Choosing moments to bound the energy of tetramethyleneethane in the Hubbard model

The molecule is C₆H₈, with the SMILES [CH2]C(=C)C([CH2])=C. Its six carbons, numbered in that order, have one π orbital each, and the five bonds are 1–2–3, 4–5, 2–4 and 4–6. The Hamiltonian is H = −t Σ hᵢⱼ + U Σ nᵢ↑nᵢ↓, where hᵢⱼ = Σσ (c†ᵢσ cⱼσ + h.c.) hops along a bond. Here t = 1 and U = 8, so energies are in units of t.

E₀ is the lowest energy of this finite lattice model with six π electrons. Which of 11 families of constraints raise a lower bound on it most cheaply?

Bounds are rounded outwards (lower ones down, upper ones up, after a tiny safety margin that can shift even round values). Unless stated otherwise, gaps and percentages come from the printed numbers.

The Hückel levels are ±2, ±1 and 0 (twice), so six free electrons leave an open shell, with two in the two orbitals at 0, at a total of −6.00. With the interaction, the best determinant found, which breaks spin symmetry with |n↑ − n↓| up to 0.97, gives E₀ ≤ −1.22635, and a Lanczos vector of spin 0 over 400 determinants gives E₀ ≤ −1.60826. Their difference, 0.38191, serves as the correlation energy.

A ground state makes the matrix ⟨A†B⟩ positive semidefinite for A, B in any list of operators, and has ⟨A†(Σnᵢ − 6)⟩ = 0, so the least ⟨H⟩ under these conditions is a lower bound. The first list has 1, cᵢσ, nᵢ, nᵢ↑nᵢ↓, cᵢ↑cᵢ↓, the spins Sᵢ and their adjoints. Averaging over spin rotations, particle–hole conjugation and the eight permutations of the atoms that preserve H leaves 25 unknown moments, and the bound is −6.00001, which up to rounding is no better than dropping the interaction. No state has the optimal moments found. They make atom 2 empty, single and double with probabilities p₀ = 0.000, p₁ = 1.000 and p₂ = 0.000, for which Cauchy–Schwarz limits √(⟨h₁₂⟩² + ⟨h₂₃⟩² + ⟨h₂₄⟩²) to √(8p₁)(√p₀ + √p₂) = 0.00, yet they have √(1.333² + 1.333² + 0.667²) = 2.00.

At atom 2 the equations of motion are
  [c₂↑, H] = −c₁↑ − c₃↑ − c₄↑ + 8n₂↓c₂↑,
  [n₂↓c₂↑, H] = 8n₂↓c₂↑ − (n₂↓c₁↑ − S⁻₂c₁↓ + c†₁↓c₂↑c₂↓) − (n₂↓c₃↑ − S⁻₂c₃↓ + c†₃↓c₂↑c₂↓) − (n₂↓c₄↑ − S⁻₂c₄↓ + c†₄↓c₂↑c₂↓).
They suggest some of these 11 candidates, each taken together with adjoints, spin-rotated images and i ↔ j:
- Hubbard operators: nᵢ↓cᵢ↑ on the 6 atoms
- hops: Σσ c†ᵢσ cⱼσ on the 5 bonds
- triplet pairs: cᵢ↑cⱼ↑ on the 5 bonds
- spin-dressed electrons: Sᶻᵢcⱼ↑ + S⁻ᵢcⱼ↓ on the 5 bonds
- pair-dressed holes: c†ⱼ↓cᵢ↑cᵢ↓ on the 5 bonds
- spin twists: Sᵢ×Sⱼ on the 5 bonds
- assisted hops: Σσ (nᵢ,−σ − ½)c†ᵢσ cⱼσ on the 5 bonds
- distant spin dressings: Sᶻᵢcₖ↑ + S⁻ᵢcₖ↓ on the 6 pairs i, k two bonds apart
- distant charge dressings: nᵢcₖ↑ on the 6 pairs i, k two bonds apart
- three-site density matrices: ρ ⪰ 0 on the 6 connected triples
- four-site density matrices: ρ ⪰ 0 on the 6 connected sets of four

Each round tries every candidate left. The table gives the share of the remaining gap that it closes, and in brackets the moments that it adds. Of those that close at least 2% and a third of the round's largest share, the best per added moment is kept. A row ends when its family is kept. We stop after six rounds. Figures for sets whose bounds aren't printed use unrounded values.

candidate | round 1 | round 2 | round 3 | round 4 | round 5 | round 6
Hubbard operators | 88% (6)
hops | 72% (10) | 0% (10) | 0% (10) | 3% (10) | 0% (7) | 17% (3)
triplet pairs | 0% (3) | 0% (3) | 0% (3) | 0% (3) | 0% (3) | 0% (1)
spin-dressed electrons | 0% (10) | 65% (12)
pair-dressed holes | 66% (7) | 6% (11) | 0.5% (16) | 12% (16) | 4% (20) | 64% (10)
spin twists | 0% (3) | 0% (3) | 70% (3)
assisted hops | 71% (27) | 0% (25) | 0% (25) | 6% (25) | 0% (25) | 63% (8)
distant spin dressings | 0% (11) | 25% (14) | 93% (20) | 76% (20)
distant charge dressings | 0% (11) | 3% (14) | 0.1% (22) | 1% (22) | 1% (31) | 3% (25)
three-site density matrices | 93% (61) | 50% (56) | 94% (48) | 81% (46) | 45% (43)
four-site density matrices | >99.9% (476) | >99.9% (470) | >99.9% (458) | 99.9% (455) | 99.9% (440) | 99.9% (397)

round | added | moments | largest block | seconds for the kept set | E₀ ≥ | gap/correlation energy
1 | Hubbard operators | 31 | 4 | 0.05 | −2.12900 | 136%
2 | spin-dressed electrons | 43 | 7 | 0.06 | −1.79071 | 48%
3 | spin twists | 46 | 7 | 0.05 | −1.66358 | 14%
4 | distant spin dressings | 66 | 10 | 0.1 | −1.62131 | 3.4%
5 | three-site density matrices | 109 | 10 | 0.1 | −1.61545 | 1.9%
6 | assisted hops | 117 | 10 | 0.1 | −1.61092 | 0.70%

The spin-dressed electrons work together with the Hubbard operators: they raise the bound by under 0.001 in round 1, but by 0.33829 in round 2. Once the Hubbard operators are in, the gain from four-site density matrices falls from 4.392 to 0.521. Leaving one family out of the final set multiplies its gap by 3.1 (Hubbard operators), 7.3 (spin-dressed electrons), 1.00 (spin twists), 1.24 (distant spin dressings), 4.9 (three-site density matrices) and 2.7 (assisted hops).

Here are some uncertified moments of the optima found, beside the symmetry-averaged trial state's. Spin correlations are left out where the energy needn't fix them yet.

moment | round 1 | round 2 | round 6 | trial state
⟨n₁↑n₁↓⟩ | 0.021 | 0.021 | 0.020 | 0.020
⟨n₂↑n₂↓⟩ | 0.058 | 0.052 | 0.049 | 0.049
⟨h₁₂⟩ | 0.770 | 0.685 | 0.649 | 0.648
⟨h₂₄⟩ | 0.645 | 0.540 | 0.444 | 0.440
⟨S₁·S₂⟩ | – | −0.482 | −0.430 | −0.431
⟨S₂·S₄⟩ | – | −0.339 | −0.205 | −0.204

The mean occupations per one-electron orbital, each rounded on its own, are:

level | round 1 | round 2 | round 6 | trial state
−2.000 | 1.707 | 1.613 | 1.565 | 1.564
−1.000 | 1.447 | 1.414 | 1.390 | 1.388
0.000 | 1.000 | 1.000 | 1.000 | 1.000
1.000 | 0.553 | 0.586 | 0.610 | 0.612
2.000 | 0.293 | 0.387 | 0.435 | 0.436

With the multipliers checked in interval arithmetic, the families kept give −1.61092 ≤ E₀ ≤ −1.60826. For other values of U, here is the bracket with the first list and Hubbard operators, and the share of it that one more family closes.

U | 1 | 2 | 4 | 16
E₀ ≤ | −4.880 | −3.995 | −2.777 | −0.840
E₀ ≥ | −5.093 | −4.360 | −3.301 | −1.191
hops | 0% | 0% | 0% | 0%
triplet pairs | 0% | 0% | 0% | 0%
spin-dressed electrons | 73% | 69% | 66% | 66%
pair-dressed holes | 12% | 11% | 9% | 2%
spin twists | 0% | 0% | 0% | 0%
assisted hops | 0% | 0% | 0% | 0%
distant spin dressings | 81% | 72% | 47% | 12%
distant charge dressings | 32% | 21% | 10% | 1%
three-site density matrices | 71% | 58% | 50% | 54%
four-site density matrices | 99% | 99% | 99.7% | >99.9%